Bounds on the charge dispersion of a superconducting island with Josephson energy −5 cos φ − 1.6 cos 3φ

A superconducting island has H = 4(n − g)² + V in units of its charging energy e²/2C, with V = −5 cos φ − 1.6 cos 3φ. The phase φ has period 2π, and n = −i d/dφ counts Cooper pairs, with no cut-off. The offset charge is g. V has a local minimum of −6.60 at φ = 0; a local maximum of 6.60 at φ = π. Bound the charge dispersion, Δ, which is the ground energy at g = ½ minus that at g = 0.

Bounds, including derived ones, are rounded outwards (lower ones down, upper ones up). Percentages and the relative width of Δ's interval come from the printed numbers, and keep two significant digits.

Gauging g away makes ψ periodic at g = 0 and antiperiodic at g = ½. Let E₀ be the lowest periodic level, and E₊ and E₋ the lowest even and odd antiperiodic ones, so that Δ = min(E₊, E₋) − E₀. In z = cos φ, V = −6.4z³ − 0.2z. Each of these states has the sign of a known function G, so μₜ = ∫zᵗ Gψ dφ are moments of a positive measure (Handy and Bessis). Write (H − E)Gh = GR, with primes for d/dz. Then ∫GRψ = 0 for h = zᵗ is their recursion, and their Hankel minors are nonnegative.
For E₀, with G = 1 and μ₀ = 1:
  R = (4z² − 4)h″ + 4zh′ + (−6.4z³ − 0.2z − E)h
  −6.4μₜ₊₃ − 0.2μₜ₊₁ + [4t² − E]μₜ − 4t(t − 1)μₜ₋₂ = 0
  μ₃ = (−5E − μ₁)/32
  μ₄ = (20μ₁ − 5Eμ₁ − μ₂)/32
  μ₅ = (−1280 + 5E + μ₁ + 2560μ₂ − 160Eμ₂)/1024
  μ₂μ₄ − μ₃² = (−25E² − 10Eμ₁ − μ₁² + 640μ₁μ₂ − 160Eμ₁μ₂ − 32μ₂²)/1024 ≥ 0
For E₊, with G = cos(φ/2) and μ₀ = 1:
  R = (4z² − 4)h″ + (8z − 4)h′ + (−6.4z³ − 0.2z + 1 − E)h
  −6.4μₜ₊₃ − 0.2μₜ₊₁ + [(2t + 1)² − E]μₜ − 4tμₜ₋₁ − 4t(t − 1)μₜ₋₂ = 0
  μ₃ = (5 − 5E − μ₁)/32
  μ₄ = (−20 + 45μ₁ − 5Eμ₁ − μ₂)/32
  μ₅ = (−1285 + 5E − 1279μ₁ + 4000μ₂ − 160Eμ₂)/1024
  μ₂μ₄ − μ₃² = (−25 + 50E − 25E² + 10μ₁ − 10Eμ₁ − 640μ₂ − μ₁² + 1440μ₁μ₂ − 160Eμ₁μ₂ − 32μ₂²)/1024 ≥ 0
For E₋, with G = sin(φ/2) and μ₀ = 1:
  R = (4z² − 4)h″ + (8z + 4)h′ + (−6.4z³ − 0.2z + 1 − E)h
  −6.4μₜ₊₃ − 0.2μₜ₊₁ + [(2t + 1)² − E]μₜ + 4tμₜ₋₁ − 4t(t − 1)μₜ₋₂ = 0
  μ₃ = (5 − 5E − μ₁)/32
  μ₄ = (20 + 45μ₁ − 5Eμ₁ − μ₂)/32
  μ₅ = (−1285 + 5E + 1281μ₁ + 4000μ₂ − 160Eμ₂)/1024
  μ₂μ₄ − μ₃² = (−25 + 50E − 25E² + 10μ₁ − 10Eμ₁ + 640μ₂ − μ₁² + 1440μ₁μ₂ − 160Eμ₁μ₂ − 32μ₂²)/1024 ≥ 0

An h with R > 0 contradicts this, and so excludes E. For G = 1 and E = −2.2654,
  h = z⁷ + 3z⁶ + 5.7z⁵ + 25z⁴ + 53.3z³ + 68.8z² + 211.42z + 243.05
  h′ = 7z⁶ + 18z⁵ + 28.5z⁴ + 100z³ + 159.9z² + 137.6z + 211.42
  h″ = 42z⁵ + 90z⁴ + 114z³ + 300z² + 319.8z + 137.6
  R = −6.4z¹⁰ − 19.2z⁹ − 36.68z⁸ + 37.6654z⁷ + 96.5362z⁶ − 30.40722z⁵ − 67.113z⁴ + 14.26582z³ + 14.37552z² − 3.179132z + 0.20547
R is positive for −1 < z < 1, with minimum 0.038 at z ≈ 0.105. As h > 0 too, the local energy E + R/h exceeds E, and E₀ > −2.2654 (Barta).
For G = 1 and E = −2.262,
  h = −z⁷ − 3z⁶ − 6z⁵ − 25.7z⁴ − 54.5z³ − 70.6z² − 217z − 249.16
  h′ = −7z⁶ − 18z⁵ − 30z⁴ − 102.8z³ − 163.5z² − 141.2z − 217
  h″ = −42z⁵ − 90z⁴ − 120z³ − 308.4z² − 327z − 141.2
  R = 6.4z¹⁰ + 19.2z⁹ + 38.6z⁸ − 33.182z⁷ − 88.786z⁶ + 11.408z⁵ + 56.7666z⁴ + 3.465z³ − 12.2972z² − 1.022z + 1.20008
R is positive for −1 < z < 1, with minimum 0.038 at z ≈ 0.913. Here h < 0, so the local energy E + R/h is below E, and E₀ < −2.262.
For G = cos(φ/2) and E = −2.22,
  h = z⁵ + 3z⁴ + 7z³ + 8z² + 22.7z + 49
  h′ = 5z⁴ + 12z³ + 21z² + 16z + 22.7
  h″ = 20z³ + 36z² + 42z + 16
  R = −6.4z⁸ − 19.2z⁷ − 45z⁶ + 71.42z⁵ + 82.98z⁴ − 84.66z³ − 14.78z² + 12.894z + 2.98
R is positive for −1 < z < 1. Also h > 0, so E₊ > −2.22.
For G = cos(φ/2) and E = −2.17,
  h = −z⁵ − 2z⁴ − 6z³ − 6.3z² − 19z − 39
  h′ = −5z⁴ − 8z³ − 18z² − 12.6z − 19
  h″ = −20z³ − 24z² − 36z − 12.6
  R = 6.4z⁸ + 12.8z⁷ + 38.6z⁶ − 82.45z⁵ − 23.54z⁴ + 55.84z³ + 0.629z² − 10.03z + 2.77
R is positive for −1 < z < 1, with minimum 0.18 at z ≈ 0.921. Here h < 0, so the local energy E + R/h is below E, and E₊ < −2.17.
Together these prove 0.042 < E₊ − E₀ < 0.0954. The table has the best bounds found as more moments are used, each with an exactly checked h. Diagonalization guides the search for E.

moments up to | E₀ | E₊ | E₋ | Δ | seconds
z⁴ | [−4.9, 0.4] | [−4.3, 0.2] | [−0.8, 3.6] | ≤ 5.1 | 0.09
z⁶ | [−2.8, −1.6] | [−2.48, −1.94] | [2.0, 2.97] | ≤ 0.86 | 0.09
z⁸ | [−2.297, −2.230] | [−2.211, −2.179] | [2.592, 2.629] | [0.019, 0.118] | 0.1
z¹⁰ | [−2.2648, −2.2627] | [−2.19341, −2.19268] | [2.61426, 2.61458] | [0.06929, 0.07212] | 0.1
z¹² | [−2.263800, −2.263741] | [−2.193030, −2.193012] | [2.614442, 2.614476] | [0.070711, 0.070788] | 0.2

The last interval for Δ has a width of 0.0011 times its midpoint. At g = ½ the ground state is even about φ = 0 in this gauge, and the first excitation energy lies in [4.807454, 4.807506].

The same method gives Δ as the capacitance is scaled, with V and the unit of energy kept. The semiclassical estimate is 2ω exp(−S)/√(eπ), where ω is a well's harmonic quantum and S the action under the barrier at ω/2 above the minimum.

factor | Δ | ω | S | estimate | against the nearer bound
0.5 | [0.51971, 0.52033] | 17.62 | 0.895 | 4.93 | 850% above
1 | [0.070711, 0.070788] | 12.46 | 2.756 | 0.542 | 670% above
2 | [0.00370977, 0.00370995] | 8.809 | 6.127 | 0.0132 | 260% above
3 | [0.00035913, 0.00035931] | 7.193 | 8.546 | 9.57×10⁻⁴ | 170% above